Ground-state bootstrap of two coupled Kerr oscillators with one-photon driving

Bosonic modes a and b have, with no cut-off on the number of quanta,
  H = a†²a² − 4a†a − 2(a† + a) + b†²b² − 4b†b − 2(b† + b) + 0.5(a†b + b†a).
Bound its lowest eigenvalue E₀ on both sides.

Bounds, including derived ones, are rounded outwards (lower ones down, upper ones up). Widths and growth factors come from the printed numbers, and keep two significant digits.

Means are taken in a ground state, averaged over (a, b) → (b, a) and complex conjugation, so they are real. The equations of motion are
  [a, H] = 2a†a² − 4a + 0.5b − 2
  [b, H] = 2b†b² + 0.5a − 4b − 2
Stationarity, ⟨[O, H]⟩ = 0, gives
  O = a: 2⟨a†a²⟩ − 4⟨a⟩ + 0.5⟨b⟩ − 2 = 0
  O = a²: 4⟨a†a³⟩ − 6⟨a²⟩ + ⟨ab⟩ − 4⟨a⟩ = 0
  O = ab: 2⟨a†a²b⟩ + 2⟨b†ab²⟩ + 0.5⟨a²⟩ − 8⟨ab⟩ + 0.5⟨b²⟩ − 2⟨a⟩ − 2⟨b⟩ = 0
  O = b: 2⟨b†b²⟩ + 0.5⟨a⟩ − 4⟨b⟩ − 2 = 0
No operator lowers the ground energy, so ⟨O†[H, O]⟩ ≥ 0:
  O = a: −2⟨a†²a²⟩ + 4⟨a†a⟩ − 0.5⟨b†a⟩ + 2⟨a⟩ ≥ 0
  O = a†: 2⟨a†²a²⟩ + 0.5⟨b†a⟩ − 2⟨a⟩ − 4 ≥ 0
  O = a†a: −0.5⟨b†a⟩ + 2⟨a⟩ ≥ 0
  O = a†b: 2⟨a†²b†a²b⟩ − 2⟨a†b†²ab²⟩ − 0.5⟨a†b†a²⟩ + 4⟨a†b†ab⟩ + 0.5⟨b†²ab⟩ − 2⟨b†²b²⟩ + 2⟨a†ab⟩ − 2⟨b†ab⟩ − 0.5⟨b†a⟩ + 2⟨b⟩ ≥ 0

For a short certificate, H equals −21.25 + v†Gv, where the positive pivots of G's Gaussian elimination show that it is a sum of squares:
  v = (b†b, a†a, b, a, b†, a†, 1), G = [1, 0, 0.3501, 0.1514, −0.3501, −0.1514, −2.834; 0, 1, 0.1514, 0.3501, −0.1514, −0.3501, −2.834; 0.3501, 0.1514, 0.4438, 0.3476, 0, 0, −2.539; 0.1514, 0.3501, 0.3476, 0.4438, 0, 0, −2.539; −0.3501, −0.1514, 0, 0, 0.2242, 0.1524, 0.8891; −0.1514, −0.3501, 0, 0, 0.1524, 0.2242, 0.8891; −2.834, −2.834, −2.539, −2.539, 0.8891, 0.8891, 20.8016], pivots ≈ 1.0, 1.0, 0.30, 0.10, 0.0064, 0.0060, 0.077
So E₀ ≥ −21.25.

By themselves, squares O†O with O above degree 2 add nothing, since their leading terms can't cancel. They count in the rows that impose both ⟨O†O⟩ ≥ 0 and ⟨O†[H, O]⟩ ≥ 0. The table has the least and greatest ⟨H⟩ that the constraints allow, for all O up to a degree, from exactly checked semidefinite duals. The width between them is relative to 3.16, the best upper bound's gain over the best coherent state, whose energy is about −17.674.

constraints | free moments | lower | upper | width | seconds
squares only | 21 | −20.858 | none | — | 0.04
both, degree 2 | 29 | −20.857 | −15.36 | 1.7 | 0.1
both, degree 3 | 66 | −20.8323 | −20.756 | 0.024 | 0.7
both, degree 4 | 123 | −20.83081350 | −20.83068 | 4.2×10⁻⁵ | 5
both, degree 5 | 204 | −20.83081336 | −20.83081335 | 3.2×10⁻⁹ | 51

A trial state with 30 oscillator states a mode gives E₀ ≤ −20.83081335. With constraints left out at degree 4, each bound's distance from the opposite end of the best interval, [−20.83081336, −20.83081335], grows by the factor in brackets:

restriction | lower | upper
O above degree 2 only annihilates | −20.8373 (×43000) | −16.69 (×31000)
O above degree 2 has at most one creation operator | −20.83133 (×3400) | −20.36 (×3500)
no O above degree 2 mixes modes | −20.83161 (×5300) | −20.785 (×340)
⟨O†[H, O]⟩ ≥ 0 only to degree 3, stationarity kept | −20.8308148 (×9.7) | −20.8283 (×19)
⟨O†O⟩ only to degree 3 | −20.830868 (×360) | −20.8267 (×31)

With ⟨H⟩ at most the trial state's energy, the constraints bound other means, beside uncertified values.

mean of | certified at degree 4 | an optimum with squares only
a†a | [2.80848, 2.80849] | 2.81
a†²a² | [5.73283, 5.73285] | 5.72
a† + a | [2.94071, 2.94072] | 2.93
a†² + a² | [2.92167, 2.92168] | 2.85
a†b + b†a | [3.86854, 3.86856] | 3.81
a†b† + ab | [4.84133, 4.84134] | 4.83
a†b†ab | [8.05555, 8.05557] | 8.07

The best coherent state, rounded to a = 1.5 and b = 1.5, gives E₀ ≤ −17.625. On the Fock states |2, 2⟩, |2, 3⟩, |3, 2⟩, |3, 3⟩, |3, 4⟩,
  H = [−12, −2√3, −2√3, 0, 0; −2√3, −12, 1.5, −2√3, 0; −2√3, 1.5, −12, −2√3, 0; 0, −2√3, −2√3, −12, −4; 0, 0, 0, −4, −10],
and the vector (0.73, 0.72, 0.72, 1, 0.45) gives E₀ ≤ −18.8. The ratio ⟨a†²a²⟩/⟨a†a⟩² is in [0.7268, 0.7269], so the number distribution is narrower than Poisson's. The variance of a + a† is in [0.8907, 0.8909], below the vacuum's 1. The covariance of a†a and b†b is positive, in [0.16793, 0.16802].